Choosing moments to bound the energy of a C₁₂H₁₀ hydrocarbon with two pentagons in the Pariser–Parr–Pople model

The molecule is C₁₂H₁₀, with the SMILES C=CC1=CC=C2C=CC(C=C)=C12. Its 12 carbons, numbered in that order, have one π orbital each, and the 13 bonds are 1–2–…–11, 3–12, 6–12 and 9–12. The Hamiltonian is H = −Σ tᵢⱼhᵢⱼ + U Σ nᵢ↑nᵢ↓ + Σ Vᵢⱼ(nᵢ − 1)(nⱼ − 1), where hᵢⱼ = Σσ (c†ᵢσ cⱼσ + h.c.) hops along a bond. The hopping tᵢⱼ is 2.6 eV on 1–2 and 10–11, 2.2 eV on 2–3, 6–12 and 9–10, and 2.4 eV on the other bonds, with U = 11.26 eV. The geometry is idealized as flat, with bonds of 1.4 Å, regular rings, radial bonds from the rings and 120° angles in the chains; 1–2–3–12 and 12–9–10–11 are trans. The last sum has each pair of atoms once. At r Å apart, Vᵢⱼ is Ohno's form U/√(1 + (Ur/14.4)²) rounded to 0.01 eV, which at the shortest distances gives 7.59 eV at 1.40 Å, 5.54 eV at 2.265 Å and 5.25 eV at 2.425 Å.

E₀ is the lowest energy of this finite lattice model with 12 π electrons. Which of 10 families of constraints raise a lower bound on it most cheaply?

Bounds are rounded outwards (lower ones down, upper ones up). Unless stated otherwise, gaps and percentages come from the printed numbers.

The Hückel levels are −5.7915, −4.1037, −3.4382, −2.5060, −1.7731, −1.0196, 0, 2.3565, 2.5060, 4.1037, 4.5292 and 5.1368 eV, so 12 free electrons close a shell below a gap of 1.0196 eV, at a total of −37.26 eV. With the interaction, the best determinant found, which breaks spin symmetry with |n↑ − n↓| up to 0.23, gives E₀ ≤ −24.642 eV, and a Lanczos vector of spin 0 over 853,776 determinants gives E₀ ≤ −26.404 eV. Their difference, 1.762 eV, serves as the correlation energy.

A ground state makes the matrix ⟨A†B⟩ positive semidefinite for A, B in any list of operators, and has ⟨A†(Σnᵢ − 12)⟩ = 0, so the least ⟨H⟩ under these conditions is a lower bound. The first list has 1, cᵢσ, nᵢ, nᵢ↑nᵢ↓, cᵢ↑cᵢ↓, the spins Sᵢ and their adjoints. Averaging over spin rotations and the symmetry (1↔11, 2↔10, 3↔9, 4↔8, 5↔7) leaves 261 unknown moments, and the bound is −36.646 eV. No state has the optimal moments found. They make atom 2 empty, single and double with probabilities p₀ = 0.000, p₁ = 1.000 and p₂ = 0.000, for which Cauchy–Schwarz limits √(⟨h₁₂⟩² + ⟨h₂₃⟩²) to √(8p₁)(√p₀ + √p₂) = 0.00, yet they have √(1.775² + 0.858²) = 1.97.

At atom 3 the equations of motion are
  [c₃↑, H] = −2.2c₂↑ − 2.4c₄↑ − 2.4c₁₂↑ + 11.26n₃↓c₃↑ + φc₃↑,
  [n₃↓c₃↑, H] = 11.26n₃↓c₃↑ + φn₃↓c₃↑ − 2.2(n₃↓c₂↑ − S⁻₃c₂↓ + c†₂↓c₃↑c₃↓) − 2.4(n₃↓c₄↑ − S⁻₃c₄↓ + c†₄↓c₃↑c₃↓) − 2.4(n₃↓c₁₂↑ − S⁻₃c₁₂↓ + c†₁₂↓c₃↑c₃↓),
where φ = 7.59(n₂ − 1) + 7.59(n₄ − 1) + 7.59(n₁₂ − 1) + 5.54(n₅ − 1) + … is the potential of the other atoms.
They suggest some of these 10 candidates, each taken together with adjoints, spin-rotated images and i ↔ j:
- Hubbard operators: nᵢ↓cᵢ↑ on the 12 atoms
- bond hops: c†ᵢσ cⱼσ′ on the 13 bonds
- spin-dressed electrons: Sᶻᵢcⱼ↑ + S⁻ᵢcⱼ↓ on the 13 bonds
- charge-dressed electrons: nᵢcⱼ↑ on the 13 bonds
- exchange operators: Sᵢ·Sⱼ on the 13 bonds
- assisted hops: Σσ (nᵢ,−σ − ½)c†ᵢσ cⱼσ on the 13 bonds
- distant spin dressings: Sᶻᵢcₖ↑ + S⁻ᵢcₖ↓ on the 18 pairs i, k two bonds apart
- distant charge dressings: nᵢcₖ↑ on the 18 pairs i, k two bonds apart
- two-site density matrices: ρ ⪰ 0 on the 13 bonds
- three-site density matrices: ρ ⪰ 0 on the 18 connected triples

Each round tries every candidate left. The table gives the share of the remaining gap that it closes, and in brackets the moments that it adds. Of those that close at least 2% and a third of the round's largest share, the best per added moment is kept. A row ends when its family is kept. We stop after six rounds. Figures for sets whose bounds aren't printed use unrounded values.

candidate | round 1 | round 2 | round 3 | round 4 | round 5 | round 6
Hubbard operators | 50% (103) | 38% (82)
bond hops | 69% (367) | 60% (353) | 47% (353)
spin-dressed electrons | 0% (305) | 21% (284) | 15% (414) | 18% (386) | 23% (634)
charge-dressed electrons | 40% (305) | 22% (284) | 41% (414) | 21% (386)
exchange operators | 0% (172) | 0% (172) | 0% (172) | <0.1% (250) | <0.1% (250) | 0.1% (214)
assisted hops | 28% (633) | 19% (612) | 7% (602) | 5% (850) | 9% (786) | 7% (768)
distant spin dressings | 0% (501) | 4% (501) | 6% (641) | 12% (597) | 18% (980) | 14% (1238)
distant charge dressings | 3% (496) | 6% (496) | 30% (636) | 15% (592) | 27% (824) | 32% (1148)
two-site density matrices | 23% (21)
three-site density matrices | 53% (677) | 39% (656) | 27% (628) | 15% (544) | 9% (470) | 13% (388)

round | added | moments | largest block | seconds for the kept set | E₀ ≥ | gap/correlation energy
1 | two-site density matrices | 282 | 14 | 0.3 | −34.321 | 449%
2 | Hubbard operators | 364 | 14 | 0.4 | −31.329 | 280%
3 | bond hops | 717 | 28 | 1.3 | −28.999 | 147%
4 | charge-dressed electrons | 1103 | 28 | 2.3 | −28.466 | 117%
5 | spin-dressed electrons | 1737 | 42 | 8.2 | −27.988 | 90%
6 | three-site density matrices | 2125 | 42 | 13 | −27.775 | 78%

The spin-dressed electrons work together with the two-site density matrices: they raise the bound by under 0.001 eV in round 1, but by 1.667 eV in round 2. Once the Hubbard operators are in, the gain from assisted hops falls from 1.520 eV to 0.368 eV. Leaving one family out of the final set multiplies its gap by 1.00 (two-site density matrices), 1.21 (Hubbard operators), 1.58 (bond hops), 1.25 (charge-dressed electrons), 1.37 (spin-dressed electrons) and 1.16 (three-site density matrices).

Here are some uncertified moments of the optima found, beside the symmetry-averaged trial state's. Some spin correlations are left out.

moment | round 1 | round 2 | round 6 | trial state
⟨n₁⟩ | 0.996 | 0.973 | 0.984 | 0.964
⟨n₂⟩ | 1.002 | 0.999 | 0.997 | 1.004
⟨n₃⟩ | 0.954 | 0.945 | 0.950 | 0.861
⟨n₄⟩ | 1.032 | 1.062 | 1.055 | 1.155
⟨n₅⟩ | 0.968 | 0.941 | 0.950 | 0.857
⟨n₆⟩ | 1.038 | 1.079 | 1.059 | 1.158
⟨n₁₂⟩ | 1.054 | 1.080 | 1.069 | 1.159
⟨n₁↑n₁↓⟩ | 0.101 | 0.147 | 0.152 | 0.148
⟨n₂↑n₂↓⟩ | 0.104 | 0.186 | 0.183 | 0.187
⟨n₃↑n₃↓⟩ | 0.035 | 0.177 | 0.167 | 0.137
⟨n₄↑n₄↓⟩ | 0.081 | 0.211 | 0.207 | 0.286
⟨n₅↑n₅↓⟩ | 0.046 | 0.139 | 0.148 | 0.125
⟨n₆↑n₆↓⟩ | 0.085 | 0.228 | 0.229 | 0.304
⟨n₁₂↑n₁₂↓⟩ | 0.087 | 0.218 | 0.232 | 0.303
⟨h₁₂⟩ | 1.612 | 1.713 | 1.705 | 1.758
⟨h₂₃⟩ | 1.066 | 0.835 | 0.758 | 0.680
⟨h₃₄⟩ | 1.099 | 1.153 | 1.110 | 1.158
⟨h₃,₁₂⟩ | 0.971 | 1.010 | 1.018 | 0.935
⟨h₄₅⟩ | 1.287 | 1.265 | 1.234 | 1.292
⟨h₅₆⟩ | 1.085 | 1.080 | 1.060 | 0.975
⟨h₆,₁₂⟩ | 0.989 | 0.924 | 0.884 | 1.094
⟨S₁·S₂⟩ | – | – | −0.419 | −0.434
⟨S₂·S₃⟩ | – | – | −0.098 | −0.071
⟨S₃·S₄⟩ | – | – | −0.206 | −0.180
⟨S₃·S₁₂⟩ | – | – | −0.179 | −0.107
⟨S₄·S₅⟩ | – | – | −0.260 | −0.226
⟨S₅·S₆⟩ | – | – | −0.202 | −0.119

With the multipliers checked in interval arithmetic, the families kept give −27.775 ≤ E₀ ≤ −26.404 eV.